A ground-state bootstrap for a spin-½ chain of period two with XXZ, XZX, ZXZ and Z terms

Each cell n ∈ ℤ has two spins ½, with Pauli matrices (Xₙ, Yₙ, Zₙ) and (X′ₙ, Y′ₙ, Z′ₙ), and

H = Σₙ [−X′ₙXₙ₊₁Z′ₙ₊₁ − 0.25 X′ₙZₙ₊₁X′ₙ₊₁ − 2 ZₙX′ₙZₙ₊₁ + Z′ₙ].

Without a trial state, bound ⟨Z′ₙ⟩ and the energy per cell, e, in every translation-invariant ground state.

Bounds are rounded outwards (lower ones down, upper ones up). Widths and percentages come from the printed bounds.

A ground state is stationary and no local operator A can lower its energy, so ⟨[H, A]⟩ = 0 and ⟨A†[H, A]⟩ ≥ 0. For example,

[H, Xₙ] = 2i(−2Zₙ₋₁X′ₙ₋₁Yₙ − 0.25X′ₙ₋₁YₙX′ₙ − 2YₙX′ₙZₙ₊₁),
[H, Zₙ] = 2i(X′ₙ₋₁YₙZ′ₙ),
[H, X′ₙ] = 2i(Y′ₙ − X′ₙ₋₁XₙY′ₙ),
[H, Z′ₙ] = 2i(0.25X′ₙ₋₁ZₙY′ₙ + 2ZₙY′ₙZₙ₊₁ + Y′ₙXₙ₊₁Z′ₙ₊₁ + 0.25Y′ₙZₙ₊₁X′ₙ₊₁).

A semidefinite program over locally translation-invariant density matrices on five spins (ordered 1, 1′, 2, …) gives only ⟨Z′ₙ⟩ ≥ −1. Each line adds one equation, or the real part of one inequality, rescaled and with its strings translated to the origin. It was picked for its gain and brevity, from up to 12 violated ones tried at that step. Its value at the previous optimum and the program's new bound follow. Any last steps that gained almost nothing are left out.
- A = Z₁Y′₁Z₂: ⟨8Z′₁ + 4Z₁X′₁Z₂ + Z₁Z′₁X′₂ + X′₁Z′₂Z₃⟩ = 0 (was −8.00), and now ⟨Z′ₙ⟩ ≥ −0.546.
- A = Z₁Y₂: ⟨8X′₁X₂ + Z₁X′₁X₂X′₂ − 4Z₁X′₁Z₂Z′₂ + 4X′₁Y₂Z′₂Y₃ + 8Z₁X₂X′₂Z₃⟩ = 0 (was 2.25), and now ⟨Z′ₙ⟩ ≥ −0.537.
- A = Y₁X′₁: ⟨4Y₁Y′₁ + X′₁X₂ + 8X₁Z₂ + 8Z₁X′₁X₂X′₂⟩ = 0 (was 1.69), and now ⟨Z′ₙ⟩ ≥ −0.531.
- A = Y₁Z′₁X₂: ⟨2X₁Y′₁Y₂ + Y₁Y′₁Z′₂ − X′₁Z₂X₃ − 2Y₁Z′₁Y₂X′₂Z₃ + 2Z₁X′₁X₂Z′₂X₃⟩ = 0 (was −0.56), and now ⟨Z′ₙ⟩ ≥ −0.526.

Starting afresh from ⟨Z′ₙ⟩ ≤ 1:
- A = 3Z₁X′₁ − iZ₁Y′₁: ⟨20Z′₁ − 4Z₁X′₁Z₂ − 2X′₁X₂Z′₂ − X′₁Z₂X′₂⟩ ≤ −12 (was 20.00), and now ⟨Z′ₙ⟩ ≤ −0.349.

Starting afresh from e ≤ 2.644:
- A = Z₁ + 2X₁X′₁ − 2iX₁Y′₁: ⟨16Z′₁ + 4Y₁Y′₁ − 15X′₁X₂ + 8X₁Z₂ − 48Z₁X′₁Z₂ − 26X′₁X₂Z′₂ − 12X′₁Z₂X′₂ + 8Z₁X′₁X₂X′₂ − 32Z₁X′₁Z₂Z′₂⟩ ≤ −16 (was 78.12), and now e ≤ 0.719.
- A = X₁ − X₁Z′₁ − Z₁X′₁: ⟨4Z′₁ + 4Y₁Y′₁ − X′₁X₂ − 8X₁Z₂ − 24Z₁X′₁Z₂ − 4X′₁X₂Z′₂ − 2X′₁Z₂X′₂ − 8Z₁X′₁X₂X′₂ + 16Z₁X′₁Z₂Z′₂⟩ ≤ 0 (was 28.22), and now e ≤ 0.317.
- A = 2Z₁X′₁ − iZ₁Y′₁: ⟨10Z′₁ − 4Z₁X′₁Z₂ − 2X′₁X₂Z′₂ − X′₁Z₂X′₂⟩ ≤ −8 (was 2.96), and now e ≤ −0.458.

The state may be averaged over complex conjugation and over the Pauli strings that commute with H, which settles many equations. With the remaining ones that fit the window (for single strings A within it), and the inequalities of all A on k adjacent spins, the bounds are as follows. Widths are those of e, relative to the estimate |e| ≈ 2.63097 from the trial state below.

spins | k | equations | ⟨Z′ₙ⟩ | e | width / |e| | time
4 | 1 | 1 | −1 to 0.609 | −2.658 to 0.014 | 102% | 0.1 s
5 | 2 | 8 | −0.521 to −0.351 | −2.642 to −2.023 | 24% | 0.1 s
6 | 3 | 36 | −0.462 to −0.355 | −2.63118 to −2.360 | 10% | 2 s

A matrix-product state of bond dimension 16 has ⟨Z′ₙ⟩ = −0.3577 and proves e ≤ −2.63097. On six spins:

conditions | ⟨Z′ₙ⟩
equations only | −0.492 to 0.492
equations, k = 1 | −0.492 to 0.067
equations, k = 2 | −0.492 to −0.353
equations, k = 3 | −0.462 to −0.355
e ≤ −2.63097 only | −0.376 to −0.339
equations, k = 3, e ≤ −2.63097 | −0.3585 to −0.3571

The interval from commutators, of width 0.107, is 2.9 times wider than the one from the trial energy, of width 0.037. On six spins positivity alone gives e ≥ −2.63148, and commutators raise that to −2.63118, closing about 59% of its gap to −2.63097. Without a trial state, the best bounds are −0.462 ≤ ⟨Z′ₙ⟩ ≤ −0.355 and −2.63118 ≤ e ≤ −2.360. They come from the first table's row for six spins. The programs' certificates are not printed.